Sums of squares for the gap of a 5-state chain with a matrix-product ground state

On an infinite chain with the states |0⟩, |1⟩, |2⟩, |3⟩, |4⟩, Ω has amplitudes ⋯A(s₁)A(s₂)⋯, where
A(0) = [[2,0,0], [0,−1,0], [0,0,1]]
A(1) = [[0,1,0], [0,0,−2], [1,0,0]]
A(2) = [[0,0,1], [−2,0,0], [0,−2,0]]
A(3) = [[2,0,0], [0,1,0], [0,0,2]]
A(4) = [[0,0,1], [−1,0,0], [0,1,0]]
In H = Σhᵢ, each h projects 2 adjacent sites on the kernel of their density matrix in Ω. Bound the bulk gap Δ.

All bounds are rounded outwards (lower ones down, upper ones up). The percentage width comes from the printed bounds, as does the percentage after “at least”, which is rounded down.

The entries of A(s₁)A(s₂) give the 2-site states that occur in Ω:
(1,1): 4|00⟩ + 4|03⟩ − 2|12⟩ − |14⟩ + |21⟩ + 4|30⟩ + 4|33⟩ + |41⟩
(1,2): 2|01⟩ − |10⟩ + |13⟩ − 2|22⟩ + |24⟩ + 2|31⟩ − 2|42⟩ + |44⟩
(1,3): 2|02⟩ + 2|04⟩ − 2|11⟩ + |20⟩ + 2|23⟩ + 2|32⟩ + 2|34⟩ + |40⟩ + 2|43⟩
(2,1): 2|02⟩ + |04⟩ − 2|11⟩ − 4|20⟩ − 4|23⟩ − 2|32⟩ − |34⟩ − 2|40⟩ − 2|43⟩
(2,2): |00⟩ − |03⟩ + 4|12⟩ − 2|14⟩ − 2|21⟩ − |30⟩ + |33⟩ − |41⟩
(2,3): 2|01⟩ − 2|10⟩ − 4|13⟩ − 2|22⟩ − 2|24⟩ − 2|31⟩ − |42⟩ − |44⟩
(3,1): |01⟩ + 2|10⟩ + 2|13⟩ + 4|22⟩ + 2|24⟩ + 2|31⟩ − 2|42⟩ − |44⟩
(3,2): −2|02⟩ + |04⟩ + |11⟩ + 2|20⟩ − 2|23⟩ − 4|32⟩ + 2|34⟩ − |40⟩ + |43⟩
(3,3): |00⟩ + 2|03⟩ + |12⟩ + |14⟩ + 4|21⟩ + 2|30⟩ + 4|33⟩ − 2|41⟩
They span 9 of 25 dimensions. Products of length 2 span all 3×3 matrices and 3 sites have exactly 9 zero-energy states. So on any longer stretch those differ only by their end indices, and Ω is the infinite chain's only one. The range of h, split into the parts P that it does not mix, is the orthogonal complement, spanned by these vectors:
P₁: |03⟩ − |30⟩; |03⟩ + |12⟩ − |14⟩ + |21⟩ + |30⟩ − 2|33⟩; 3|00⟩ − |03⟩ + |14⟩ + |21⟩ − |30⟩ − |33⟩; |03⟩ − |12⟩ + |14⟩ − 2|21⟩ − 3|41⟩; |00⟩ + |03⟩ + |12⟩ + 4|14⟩ − 2|21⟩
P₂: |01⟩ − |10⟩ + |22⟩ + |42⟩ + |44⟩; |01⟩ + |10⟩ − |13⟩ + |24⟩ + |42⟩ + |44⟩; |01⟩ − |10⟩ + |13⟩ + |24⟩ − |31⟩ + |42⟩ − |44⟩; |01⟩ + |13⟩ − 2|24⟩ + |31⟩ + |42⟩ − |44⟩; |01⟩ + |10⟩ + 2|13⟩ − 2|24⟩ − 2|31⟩ − |42⟩ + |44⟩
P₃: |23⟩ − 2|40⟩; |02⟩ + |04⟩ + |11⟩ + |23⟩ − |32⟩ − |34⟩; |02⟩ − |04⟩ + |23⟩ − |32⟩ + |34⟩ − |43⟩; |02⟩ + |11⟩ + |20⟩ − |23⟩ + |32⟩ − |40⟩; |04⟩ + 2|11⟩ − |20⟩ + |32⟩ + |34⟩ − |40⟩; |02⟩ − 2|04⟩ − |23⟩ + 2|43⟩

The transfer map E(X) = ΣA(s)XA(s)ᵀ is [[8,1,2], [5,2,4], [1,5,5]] on X₁₁,X₂₂,X₃₃ and [[0,−2,−3], [3,1,−2], [1,−1,6]] on X₁₂,X₂₃,X₃₁ (likewise transposed). From (x + 1)(x − 5)(x − 11)(x³ − 7x² + 13x − 52)² = 0 its top eigenvalue is λ = 11, with left eigenvector L = diag(17, 8, 11) and right R = diag(1, 1, 1). The next in modulus is 6.25, so the correlation length is 1.77.

One site has density matrix [[87,0,0,82,0], [0,60,0,0,0], [0,0,93,0,11], [82,0,0,120,0], [0,0,11,0,36]]/396. A single mode Σₓe^(ikx)(Oₓ − ⟨O⟩)Ω is orthogonal to Ω, so Δ is at most its energy f/S, where f and S are the Fourier sums over all x of ⟨O₀†HOₓ⟩ and of the connected Cₓ = ⟨O₀†Oₓ⟩. Cₓ and S come from unrounded values. The 9 best distinct bounds from the |s⟩⟨t|, with k the best multiple of π/2 or π/3 for each O:
O | ⟨O⟩ | C₀, C₁, C₂ | f | k | S | Δ ≤
|0⟩⟨4| | 0 | 1/11, 7/4356, 7/5324 | 0.1134 − 0.02477 cos k | 0 | 7/66 | 0.836
|1⟩⟨3| | 0 | 10/33, 71/2178, 29/2662 | 0.330 + 0.0270 cos k | 0 | 0.406 | 0.880
|2⟩⟨0| | 0 | 29/132, −37/2178, 38/11979 | 0.1727 − 0.02679 cos k | 0 | 0.1992 | 0.733
|2⟩⟨1| | 0 | 5/33, −3/242, −56/3993 | 0.1237 − 0.03693 cos k | π/3 | 0.1597 | 0.659
|2⟩⟨3| | 0 | 10/33, 5/99, 97/3993 | 0.242 + 0.00442 cos k | 0 | 244/495 | 0.500
|2⟩⟨4| | 1/36 | 0.0901, −0.0150, 0.00113 | 0.0738 − 0.0239 cos k | π | 389/3168 | 0.796
|3⟩⟨1| | 0 | 5/33, 71/2178, 29/2662 | 0.1719 + 0.03390 cos k | 0 | 0.2544 | 0.809
|3⟩⟨2| | 0 | 31/132, 5/99, 97/3993 | 0.2706 + 0.02719 cos k | 0 | 841/1980 | 0.702
|3⟩⟨4| | 0 | 1/11, 53/2178, 43/11979 | 0.09745 + 0.02788 cos k | 0 | 358/2277 | 0.798
Optimizing a plane wave of one tensor B that replaces the A's on 1, 2, 3 sites (36, 180, 900 parameters, 8 s) gives Δ ≤ 0.0778, 0.0620, 0.0603 at k = 0.

Lower bounds. Let εₘ be the least nonzero level of m consecutive terms with open ends. Terms more than 1 apart commute, so their products are ≥ 0, and ‖h‖ ≤ 1. Squaring the block and adding its translates, as Knabe did, then gives Δ ≥ (mεₘ − 1)/(m − 1), which no length below makes positive. More flexibly, a semidefinite program makes Σᵢⱼhᵢhⱼ/(m − |i − j|) − γΣhᵢ/m + Y⊗1 − 1⊗Y ≥ 0 on the block, where Y acts on the excited states of m − 1 terms, within each class of strings that they connect. Over all translates Y cancels and only distant products are missing, so H² ≥ γH and Δ ≥ γ.
m | largest matrix | εₘ ≥ | unknowns in Y | γ | seconds
2 | 42 | 0.1079 | 51 | fails (≈ −0.49) | 0.08
3 | 209 | 0.0970 | 2301 | 0.0158 | 8

What mattered at m = 3. Each version of that inequality is limited by a worst block state (uncertified), whose products at distance 0, 1, … add up to about the best γ, in units of its energy. With Y = 0 it has 23, 54, 23% of its energy on successive terms, whereas Y forces equal shares.
version | % of its energy in the leading parts of h | products by distance | γ
Y = 0 | P₃: 44, P₂: 34, P₁: 22 | 1.000, −1.376, 0.082 | none
no products beyond distance 1 | P₃: 40, P₂: 33, P₁: 27 | 1.000, −1.203 | none
full | P₃: 47, P₂: 28, P₁: 25 | 1.0000, −1.0627, 0.0786 | 0.0158
The best trial state puts 22, 27, 51% of its energy in P₁, P₂, P₃.

So 0.0158 ≤ Δ ≤ 0.0603, a width of 74% of the upper bound. The level ε₃ exceeds Δ by at least 60%. A ring of 6 sites has gap 0.0668 (uncertified), but these bounds are for the infinite chain.